Hydrogen in a spherical cavity with a harmonic potential: local-energy bounds

In atomic units, H = −½∇² − 1/r + 0.125r² acts in the 3D continuum region r < 3, with ψ = 0 at r = 3. Bound E, the lowest level with ℓ = 0, from both sides. Levels are counted within that sector.

Bounds, including intermediate ones, are rounded outwards (lower ones down, upper ones up). Gaps and shortfalls come from the printed numbers.

The term 0.125r² is at least 0. Removing the wall at r = 3 lowers every level, to the Coulomb level n = 1, so E ≥ −1²/(2·1²) = −0.5000. A share 0.95 of the kinetic energy holds −1/r above its level n = 1, −0.5/0.95. The other 0.05 sees the empty cavity, whose lowest level exceeds 0.5483, so E ≥ 0.05·0.5483 − 0.5/0.95 ≥ −0.4990. The tangent 1/r ≤ (1/8)/r² + 2 turns the empty cavity's Bessel order 1/2 into 0. That function's first positive zero exceeds 2.404, so E ≥ 2.404²/18 − 2 ≥ −1.679.

Put r = 3x and write the radial function as f(x). On 0 < x < 1,
  Hf = [−4x f″ − 8f′ − (24 − 81x³)f]/(72x).
The boundary condition is f(1) = 0. If f > 0 inside, E lies between the extremes of the local energy e = Hf/f (Barta). For e to stay finite, f needs f′(0) = −3f(0) (the cusp) and f″(1) = −2f′(1).

For f = a₀ + a₁x + a₂x² + a₃x³ that means 3a₀ + a₁ = 0, a₀ + a₁ + a₂ + a₃ = 0 and a₁ + 3a₂ + 6a₃ = 0, so f = 1 − 3x + 3x² − x³ = (1 − x)(1 − 2x + x²). It has a multiple zero at an end, and gives no two-sided bound.

Degree 5 allows:
  f = (1 − x)(8 − 16x + 13x² − 5x³ + x⁴) = 8 − 24x + 29x² − 18x³ + 6x⁴ − x⁵,
  f′ = −24 + 58x − 54x² + 24x³ − 5x⁴,
  f″ = 58 − 108x + 72x² − 20x³,
  72x·Hf = −120x + 168x² + 600x³ − 1968x⁴ + 2373x⁵ − 1458x⁶ + 486x⁷ − 81x⁸,
  e = (−40 + 16x + 216x² − 440x³ + 351x⁴ − 135x⁵ + 27x⁶)/(192 − 384x + 312x² − 120x³ + 24x⁴).
Expand both polynomials in x^j(1 − x)^(6 − j):
j | numerator | denominator | ratio
0 | −40 | 192 | −0.208
1 | −224 | 768 | −0.292
2 | −304 | 1272 | −0.239
3 | −216 | 1128 | −0.191
4 | −113 | 576 | −0.196
5 | −49 | 168 | −0.292
6 | −5 | 24 | −0.208
The denominators are positive, so f has no other zero and e is a weighted mean of the ratios. Rows 1 and 3 prove −0.292 ≤ E ≤ −0.191. Subdivision sharpens that to −0.248 ≤ E ≤ −0.208, with e least near x = 0.26.

Degree 9 does better:
  f = (1 − x)(89 − 178x + 153x² − 110x³ + 138x⁴ − 147x⁵ + 94x⁶ − 34x⁷ + 6x⁸) = 89 − 267x + 331x² − 263x³ + 248x⁴ − 285x⁵ + 241x⁶ − 128x⁷ + 40x⁸ − 6x⁹,
  f′ = −267 + 662x − 789x² + 992x³ − 1425x⁴ + 1446x⁵ − 896x⁶ + 320x⁷ − 54x⁸,
  f″ = 662 − 1578x + 2976x² − 5700x³ + 7230x⁴ − 5376x⁵ + 2240x⁶ − 432x⁷,
  72x·Hf = −1536x + 4680x² − 6319x³ + 6621x⁴ − 6837x⁵ + 1585x⁶ + 11640x⁷ − 21885x⁸ + 19665x⁹ − 10368x¹⁰ + 3240x¹¹ − 486x¹²,
  e = (−1536 + 3144x − 3175x² + 3446x³ − 3391x⁴ − 1806x⁵ + 9834x⁶ − 12051x⁷ + 7614x⁸ − 2754x⁹ + 486x¹⁰)/(6408 − 12816x + 11016x² − 7920x³ + 9936x⁴ − 10584x⁵ + 6768x⁶ − 2448x⁷ + 432x⁸).
Expand both polynomials in x^j(1 − x)^(10 − j):
j | numerator | denominator | ratio
0 | −1536 | 6408 | −0.23970
1 | −12216 | 51264 | −0.23830
2 | −43999 | 184032 | −0.23908
3 | −93090 | 387792 | −0.24005
4 | −126633 | 532080 | −0.23800
5 | −118514 | 499608 | −0.23721
6 | −78117 | 327672 | −0.23840
7 | −36009 | 149616 | −0.24068
8 | −10930 | 46008 | −0.23757
9 | −2061 | 8712 | −0.23657
10 | −189 | 792 | −0.23864
Rows 7 and 9 prove −0.24068 ≤ E ≤ −0.23657. Subdivision sharpens that to −0.23971 ≤ E ≤ −0.23776, with e least at x = 0.

The next level in the sector is Δ ≈ 1.74 higher. Polynomials fitted to flatten e about a numerical solution's energy, checked exactly, give:
degree | lower | upper | gap/Δ | seconds
5 | −0.249 | −0.211 | 0.022 | 0.008
7 | −0.2412 | −0.2363 | 0.0028 | 0.01
9 | −0.23887 | −0.23874 | 7.5e-5 | 0.01
11 | −0.2388072 | −0.2388037 | 2.0e-6 | 0.02
14 | −0.238805471 | −0.238805458 | 7.5e-9 | 0.03

At E ≈ −0.2388 the eigenfunction's series begins 1 − 3x + 3.72x² − 2.93x³ + 2.69x⁴ − 2.98x⁵, and f/89 begins 1 − 3x + 3.72x² − 2.96x³ + 2.79x⁴ − 3.20x⁵. The printed f of degree 9 has ⟨r⟩ ≈ 1.050, against 1.050 for the eigenfunction (both uncertified). Its bounds are 0.0011 Δ apart, while its mean energy is only 1.6e-8 Δ above E (from unrounded values). The comparison bounds fall short of the best upper bound by 0.15 Δ (free atom), 0.15 Δ (shared kinetic energy) and 0.83 Δ (inverse-square tangent).

Local-energy bounds on the lowest level at four values of ℓ:
ℓ | lower | upper
0 | −0.2389 | −0.2388
1 | 0.8423 | 0.8424
2 | 1.7507 | 1.7508
3 | 2.7277 | 2.7278
So E lies below every level of ℓ = 1, 2 and 3.